Coupled CH₃ and CD₃ tops in isobutyronitrile

In isobutyronitrile (SMILES CC(C)C#N), top 1 is a CH₃ on C and top 2 a CD₃ on C. Let φᵢ be top i's angle from the potential's minimum, right-handed about the bond that points out to it. With pᵢ = −i∂/∂φᵢ, yᵢ = 1 − cos 3φᵢ and sᵢ = sin 3φᵢ, the model on the torus is, in cm⁻¹,

H = 5.39p₁² + 2.79p₂² − 0.07p₁p₂ + 611y₁ + 611y₂ + 66y₁y₂ − 74s₁s₂.

The potential was fitted to MP2/def2-TZVP energies of relaxed structures (rms error 10 cm⁻¹), and the kinetic terms come from the moments of inertia; the rounded numbers define H. Each pᵢ is conserved modulo 3. Let E(σ₁,σ₂) be the lowest level with pᵢ ≡ σᵢ, and bound E(0,0), E(1,0), E(0,1), E(1,1) and E(1,−1) well enough to order them. All claims are about this model, not about experiment.

Bounds, including derived ones and the separated tops' levels, are rounded outwards (lower ones down, upper ones up), unless marked ≈. The percentage comes from the printed numbers.

First separate the tops, using −0.07p₁p₂ ≥ −0.035(p₁² + p₂²), 66y₁y₂ ≥ 0 and −74s₁s₂ ≥ −37(s₁² + s₂²). Then H ≥ h₁ + h₂, with h₁ = 5.355p₁² + 611y₁ − 37s₁² and h₂ = 2.755p₂² + 611y₂ − 37s₂². Plane waves with a bounded tail give their two lowest levels from below: h₁ has 111.811 and 331.091 for σ = 0, and 111.811 and 331.09 for σ = ±1; h₂ has 80.618 and 239.746 for σ = 0, and 80.618 and 239.746 for σ = ±1. The sum of the two tops' lowest levels bounds a sector's lowest level. The smaller sum with one top excited, β, bounds its next level.

In every sector the separable bound is 192.429, and β = 351.557.

Against the upper bound E(0,0) ≤ 204.829141 found below, this is 12.4 too low (6.1% of E(0,0), in 400 ms), whereas the product state closest to the last Ritz vector below gives E(0,0) ≤ 205.08, 0.25 higher. Switching on one coupling at a time (uncertified), −0.07p₁p₂ moves the level by −0.0020 and leaves a slack of 0.91; 66y₁y₂ moves the level by 0.47 and leaves a slack of 0.47; −74s₁s₂ moves the level by −0.30 and leaves a slack of 11.

In waves with pᵢ = σᵢ + 3kᵢ, the diagonal is the kinetic energy plus 1288, and the elements for a step in (p₁, p₂) are −338.5 for ±(3, 0), −338.5 for ±(0, 3), 35 for ±(3, 3) and −2 for ±(3, −3). Keep |kᵢ| ≤ M. The Ritz vector's mean and variance, evaluated exactly, go into Temple's inequality with β. In the table it first beats the separable bound at M = 4, where it is 205.330 − 526.06/(351.557 − 205.330) ≈ 201.73 for E(0,0). Differences between sectors are taken before the levels' bounds are rounded.

M | E(0,0) | E(1,0) − E(0,0) | E(0,1) − E(0,0) | E(1,1) − E(1,−1) | time
1 | no bound | no bound | no bound | no bound | 7 ms
2 | [38, 242] | [−212, 206] | [−208, 206] | [−220, 220] | 20 ms
3 | [180, 211] | [−32, 31] | [−32, 31] | [−35, 35] | 30 ms
4 | [201.7, 205.4] | [−3.9, 3.7] | [−4.2, 3.8] | [−4.6, 4.6] | 50 ms
5 | [204.57, 204.86] | [−0.30, 0.29] | [−0.37, 0.30] | [−0.40, 0.40] | 70 ms
6 | [204.816, 204.831] | [−0.015, 0.015] | [−0.021, 0.015] | [−0.023, 0.023] | 100 ms
7 | [204.82871, 204.82918] | [−0.00046, 0.00046] | [−0.0008, 0.0005] | [−0.0009, 0.0009] | 200 ms
8 | [204.829131, 204.829142] | [−0.6×10⁻⁵, 1.5×10⁻⁵] | [−1.9×10⁻⁵, 1.1×10⁻⁵] | [−2.0×10⁻⁵, 2.0×10⁻⁵] | 200 ms
9 | [204.829140, 204.829141] | [4.36×10⁻⁶, 4.66×10⁻⁶] | [−3.2×10⁻⁷, 1.6×10⁻⁷] | [−3.3×10⁻⁷, 3.3×10⁻⁷] | 300 ms
10 | [204.829140, 204.829141] | [4.5064×10⁻⁶, 4.5095×10⁻⁶] | [−2.3×10⁻⁹, 3.2×10⁻⁹] | [−3.8×10⁻⁹, 3.8×10⁻⁹] | 400 ms
11 | [204.829140, 204.829141] | [4.5079×10⁻⁶, 4.5080×10⁻⁶] | [1.438×10⁻⁹, 1.482×10⁻⁹] | [−3.2×10⁻¹¹, 3.2×10⁻¹¹] | 400 ms
12 | [204.829140, 204.829141] | [4.5079×10⁻⁶, 4.5080×10⁻⁶] | [1.4690×10⁻⁹, 1.4694×10⁻⁹] | [−2.0×10⁻¹³, 2.0×10⁻¹³] | 700 ms
13 | [204.829140, 204.829141] | [4.5079×10⁻⁶, 4.5080×10⁻⁶] | [1.4692×10⁻⁹, 1.4693×10⁻⁹] | [−10×10⁻¹⁶, 9×10⁻¹⁶] | 800 ms

The sign of E(1,0) − E(0,0) is fixed at M = 9, the sign of E(0,1) − E(0,0) is fixed at M = 11 and the sign of E(1,1) − E(1,−1) stays open. The splitting E(1,0) − E(0,0) is 135.14 to 135.15 kHz. For independent tops the splittings would add; here the mean of E(1,±1) departs from that by an amount in [−1.1×10⁻¹⁵, 1.3×10⁻¹⁵].

Gaps and ratios use the printed bounds unless stated. Intermediate decimals and uncertified values are each rounded from full precision. The conclusions use the row M = 13.